A lower bound worked in full for ClCSi with C–Cl at 2.8 Å, (5e, 4o)

The model geometry is linear, with these bond lengths in Å: Si–C 1.70; C–Cl 1.64. From there C–Cl is set to 2.8 Å, the pieces moving rigidly. H is the Coulomb Hamiltonian of 5 electrons in the 4 natural orbitals of a ²B₁ CASSCF/cc-pVDZ solution, with 16 inner orbitals (10 a₁, 3 b₁, 3 b₂) kept full.

Orbitals (C2v labels; main atomic weights):
1 (b₂): mixed π; Cl 3p 38%, C 2p 36%
2 (a₁): σ(C–Cl); Cl 3p 55%, C 2p 34%
3 (b₁): π(Si–C); C 2p 76%, Si 3p 22%
4 (a₁): σ*(C–Cl); Cl 3p 45%, C 2p 39%

With E_pq = Σ_σ a†_pσ a_qσ, and leaving out the constant energy of the nuclei and inner orbitals, H = Σ h_pq E_pq + ½ Σ (pq|rs)(E_pq E_rs − δ_qr E_ps). The integrals below, rounded to whole millihartrees (mEh), define this finite model, whose lower bounds say nothing about the continuum. Those not related to them by permutation symmetry are zero.
h₁₁ = −1568, h₂₂ = −1668, h₃₃ = −1598, h₄₄ = −1596, h₂₄ = −131
(11|11) = 303, (22|22) = 386, (33|33) = 464, (44|44) = 402, (11|22) = 295, (11|33) = 302, (11|44) = 306, (22|33) = 295, (22|44) = 389, (33|44) = 322
(12|12) = 11, (13|13) = 11, (14|14) = 13, (23|23) = 13, (24|24) = 169, (34|34) = 16
(11|24) = 17, (22|24) = −5, (23|34) = 14, (24|33) = 134, (24|44) = 17

Enclose its lowest doublet energy E by a trial state and a certificate short enough to check.

Energy bounds are rounded outwards (lower ones down, upper ones up), and floors on eigenvalues and the certificate's constant are rounded down. Gaps come from the printed energies.

The determinant Φ with occupations |2210⟩ has E₀ = 2h₁₁ + 2h₂₂ + h₃₃ + (11|11) + (22|22) + 4(11|22) + 2(11|33) + 2(22|33) − 2(12|12) − (13|13) − (23|23) = −5053. These orthogonal functions have its spin:
E₄₂²Φ/2, with coupling to Φ (24|24) = 169, lies −2h₂₂ + 2h₄₄ − (22|22) + (44|44) − 4(11|22) + 4(11|44) − 2(22|33) + 2(33|44) + 2(12|12) − 2(14|14) + (23|23) − (34|34) = 251 above it
E₄₃E₃₂Φ, with squared norm 2 and coupling to Φ h₂₄ + 2(11|24) + (22|24) + (23|34) + (24|33) = 46
On Φ and these, H − E₀ has the lower triangle [0; 169, 251; 46, 26, 120]. The coefficients 1, −0.49, −0.11 give E ≤ −5053 − 111.2201/1.2643 ≤ −5140.96. Full CI, which is numerically exact, gives E ≤ −5145.469, so the correlation energy E₀ − E is 92.469 mEh.

On 5 electrons, H is a sum over pairs of K = (h + h′)/4 + v, where h and h′ act on the pair's two electrons and v is their repulsion. A doublet has on average 4 singlet and 6 triplet pairs. Each costs at least K's lowest eigenvalue for its spin (the D condition). The normalized pair 11 has 2×(−1568)/4 + 303 = −481.0, and 12 has (−1568 − 1668)/4 + 295 ± 11. Here are K's blocks, as rounded lower triangles, each with a floor on its eigenvalues that was proved by exact elimination.
Singlet 11, 22, 24, 33, 44: [−481.0; 11.0, −448.0; 0, −53.4, −258.0; 11.0, 13.0, 19.8, −335.0; 13.0, 169.0, −22.3, 16.0, −396.0] ≥ −595.1
Singlet 12, 14: [−503.0; −15.8, −472.0] ≥ −509.7
Singlet 13: −478.5
Singlet 23, 34: [−508.5; 115.3, −460.5] ≥ −602.3
Triplet 12, 14: [−525.0; −15.8, −498.0] ≥ −532.3
Triplet 13: −500.5
Triplet 23, 34: [−534.5; −87.3, −492.5] ≥ −603.3
Triplet 24: −596.0
So E ≥ −4×602.3 − 6×603.3 = −6029.0, a gap of 955% of the correlation energy.

Holes give the Q condition. The full shell has the Fock elements F₁₁ = −1568 + 303 + 2×295 − 11 + 2×302 − 11 + 2×306 − 13 = 506, F₂₂ = −1668 + 386 + 2×295 − 11 + 2×295 − 13 + 2×389 − 169 = 483, F₃₃ = −1598 + 464 + 2×302 − 11 + 2×295 − 13 + 2×322 − 16 = 664, F₄₄ = −1596 + 402 + 2×306 − 13 + 2×389 − 169 + 2×322 − 16 = 642 and F₂₄ = 169, and the energy tr(h + F) = −4135. Its 3 holes have −F for h and the same repulsion, and form 1.5 singlet and 1.5 triplet pairs.
Singlet 11, 22, 24, 33, 44: [−203.0; 11.0, −97.0; 0, −126.6, −4.5; 11.0, 13.0, 19.8, −200.0; 13.0, 169.0, −95.5, 16.0, −240.0] ≥ −352.9
Singlet 12, 14: [−188.5; −67.5, −255.0] ≥ −297.0
Singlet 13: −272.0
Singlet 23, 34: [−265.5; 63.5, −315.0] ≥ −358.5
Triplet 12, 14: [−210.5; −67.5, −281.0] ≥ −321.9
Triplet 13: −294.0
Triplet 23, 34: [−291.5; −35.5, −347.0] ≥ −364.4
Triplet 24: −342.5
So E ≥ −4135 − 1.5×358.5 − 1.5×364.4 ≥ −5219.4, a gap of 80%.

Subtracting squares first does better. Let γ_pq = ⟨E_pq⟩ and Γ_pq,rs = Σ_στ ⟨a†_pσ a†_qτ a_sτ a_rσ⟩ = Γ_qp,sr = Γ_rs,pq in a real state, so that ⟨H⟩ = Σ h_pq γ_pq + ½ Σ (pr|qs) Γ_pq,rs. ‖B‖² is ⟨B†B⟩ summed over any spin components, and P†_pq = a†_p↑a†_q↓ + a†_q↑a†_p↓ (one term if p = q).
s₁ = ‖E₂₄ + 0.52E₄₂ + 0.49E₃₃ − 0.27E₁₁‖² = 0.0729γ₁₁ + 0.2704γ₂₂ + 0.2401γ₃₃ + γ₄₄ + 0.0729Γ₁₁,₁₁ − 0.2646Γ₁₃,₁₃ + 1.2704Γ₂₄,₄₂ + 0.2401Γ₃₃,₃₃ − 0.8208Γ₁₂,₁₄ + 1.04Γ₂₂,₄₄ + 1.4896Γ₂₃,₄₃
s₂ = ‖P†₂₄ − 0.89P†₂₂ − 0.51P†₄₄‖² = 3.0522 − 1.7921γ₂₂ − 1.2601γ₄₄ + 2.8γ₂₄ + 0.39605Γ₂₂,₂₂ + Γ₂₄,₂₄ + Γ₂₄,₄₂ + 0.13005Γ₄₄,₄₄ − 1.78Γ₂₂,₂₄ + 0.4539Γ₂₂,₄₄ − 1.02Γ₂₄,₄₄
s₃ = ‖E₃₃ − 0.63E₄₄ − 0.56E₂₂ + 0.1E₁₁‖² = 0.01γ₁₁ + 0.3136γ₂₂ + γ₃₃ + 0.3969γ₄₄ + 0.01Γ₁₁,₁₁ − 0.112Γ₁₂,₁₂ + 0.2Γ₁₃,₁₃ − 0.126Γ₁₄,₁₄ + 0.3136Γ₂₂,₂₂ − 1.12Γ₂₃,₂₃ + 0.7056Γ₂₄,₂₄ + Γ₃₃,₃₃ − 1.26Γ₃₄,₃₄ + 0.3969Γ₄₄,₄₄
s₄ = ‖P†₁₂‖² = 2 − γ₁₁ − γ₂₂ + Γ₁₂,₁₂ + Γ₁₂,₂₁
s₅ = ‖P†₂₂ + 0.58P†₄₄ + 0.16P†₁₁‖² = 1.362 − 0.0256γ₁₁ − γ₂₂ − 0.3364γ₄₄ + 0.0128Γ₁₁,₁₁ + 0.5Γ₂₂,₂₂ + 0.1682Γ₄₄,₄₄ + 0.16Γ₁₁,₂₂ + 0.0928Γ₁₁,₄₄ + 0.58Γ₂₂,₄₄
s₆ = ‖E₁₄ + 0.09E₄₁ − 0.09E₂₁‖² = 0.0162γ₁₁ + γ₄₄ + 0.0081Γ₁₂,₂₁ + 1.0081Γ₁₄,₄₁ − 0.18Γ₁₁,₂₄ + 0.18Γ₁₁,₄₄ − 0.0162Γ₁₂,₄₁
s₇ = ‖P†₂₃ + 0.51P†₃₄‖² = 2.5202 − γ₂₂ − 1.2601γ₃₃ − 0.2601γ₄₄ − 1.02γ₂₄ + Γ₂₃,₂₃ + Γ₂₃,₃₂ + 0.2601Γ₃₄,₃₄ + 0.2601Γ₃₄,₄₃ + 1.02Γ₂₃,₃₄ + 1.02Γ₂₃,₄₃
s₈ = ‖P†₁₃‖² = 2 − γ₁₁ − γ₃₃ + Γ₁₃,₁₃ + Γ₁₃,₃₁

In ⟨H⟩ − 89s₁ − 65.5s₂ − 17s₃ − 16s₄ − 49s₅ − 18s₆ − 16.7s₇ − 16.2s₈, these coefficients change:
constant: −3.0522×65.5 − 2×16 − 1.362×49 − 2.5202×16.7 − 2×16.2 ≥ −373.15
γ₁₁: −1568 − 0.0729×89 − 0.01×17 + 16 + 0.0256×49 − 0.0162×18 + 16.2 ≈ −1541.5
γ₂₂: −1668 − 0.2704×89 + 1.7921×65.5 − 0.3136×17 + 16 + 49 + 16.7 ≈ −1498.31
γ₃₃: −1598 − 0.2401×89 − 17 + 1.2601×16.7 + 16.2 ≈ −1599.13
γ₄₄: −1596 − 89 + 1.2601×65.5 − 0.3969×17 + 0.3364×49 − 18 + 0.2601×16.7 ≈ −1606.38
γ₂₄: −262 − 2.8×65.5 + 1.02×16.7 ≈ −428.37
Γ₁₁,₁₁: 151.5 − 0.0729×89 − 0.01×17 − 0.0128×49 ≈ 144.21
Γ₁₂,₁₂: 295 + 0.112×17 − 16 ≈ 280.9
Γ₁₂,₂₁: 11 − 16 − 0.0081×18 ≈ −5.15
Γ₁₃,₁₃: 302 + 0.2646×89 − 0.2×17 − 16.2 ≈ 305.95
Γ₁₃,₃₁: 11 − 16.2 = −5.2
Γ₁₄,₁₄: 306 + 0.126×17 ≈ 308.14
Γ₁₄,₄₁: 13 − 1.0081×18 ≈ −5.15
Γ₂₂,₂₂: 193 − 0.39605×65.5 − 0.3136×17 − 0.5×49 ≈ 137.23
Γ₂₃,₂₃: 295 + 1.12×17 − 16.7 = 297.34
Γ₂₃,₃₂: 13 − 16.7 = −3.7
Γ₂₄,₂₄: 389 − 65.5 − 0.7056×17 ≈ 311.5
Γ₂₄,₄₂: 169 − 1.2704×89 − 65.5 ≈ −9.57
Γ₃₃,₃₃: 232 − 0.2401×89 − 17 ≈ 193.63
Γ₃₄,₃₄: 322 + 1.26×17 − 0.2601×16.7 ≈ 339.08
Γ₃₄,₄₃: 16 − 0.2601×16.7 ≈ 11.66
Γ₄₄,₄₄: 201 − 0.13005×65.5 − 0.3969×17 − 0.1682×49 ≈ 177.49
Γ₁₁,₂₂: 11 − 0.16×49 = 3.16
Γ₁₁,₂₄: 0.18×18 = 3.24
Γ₁₁,₄₄: 13 − 0.0928×49 − 0.18×18 ≈ 5.21
Γ₁₂,₁₄: 34 + 0.8208×89 ≈ 107.05
Γ₁₂,₄₁: 0.0162×18 ≈ 0.29
Γ₂₂,₂₄: −10 + 1.78×65.5 = 106.59
Γ₂₂,₄₄: 169 − 1.04×89 − 0.4539×65.5 − 0.58×49 ≈ 18.29
Γ₂₃,₃₄: 28 − 1.02×16.7 ≈ 10.97
Γ₂₃,₄₃: 268 − 1.4896×89 − 1.02×16.7 ≈ 118.39
Γ₂₄,₄₄: 34 + 1.02×65.5 = 100.81
Sharing each, unrounded, among its equal moments gives new integrals, and a new K.
Singlet 11, 22, 24, 33, 44: [−482.32; 3.16, −474.70; 2.29, −0.35, −474.24; 11.00, 13.00, 19.80, −412.30; 5.21, 18.29, −4.44, 16.00, −448.21] ≥ −484.43
Singlet 12, 14: [−484.19; 0.13, −483.97] ≥ −484.26
Singlet 13: at least −484.41
Singlet 23, 34: [−480.72; 11.13, −450.64] ≥ −484.40
Triplet 12, 14: [−473.90; −0.17, −473.68] ≥ −474.00
Triplet 13: at least −474.01
Triplet 23, 34: [−473.32; −0.17, −473.96] ≥ −474.01
Triplet 24: at least −455.11
So E ≥ −373.15 − 4×484.43 − 6×474.01 = −5154.93, a gap of 10%, and with the short trial state −5154.93 ≤ E ≤ −5140.96.

What each square buys, with the weights optimized afresh each time:
square | E ≥ with those up to it | E ≥ with all but it
s₁ | −5526 | −5505
s₂ | −5295.9 | −5419
s₃ | −5226.9 | −5232.5
s₄ | −5210.9 | −5192.0
s₅ | −5203.9 | −5199.4
s₆ | −5187.9 | −5198.3
s₇ | −5175.7 | −5187.4
s₈ | −5154.3 | −5175.7

A semidefinite program over all squares of aa, a†a† and a†a (DQG) certifies −5148.91 (a gap of 3.7%, in 0.02 s). Adding T1 and T2′, the sums of two squares of cubic operators whose three-electron terms cancel, gives −5145.470 (exact but for rounding).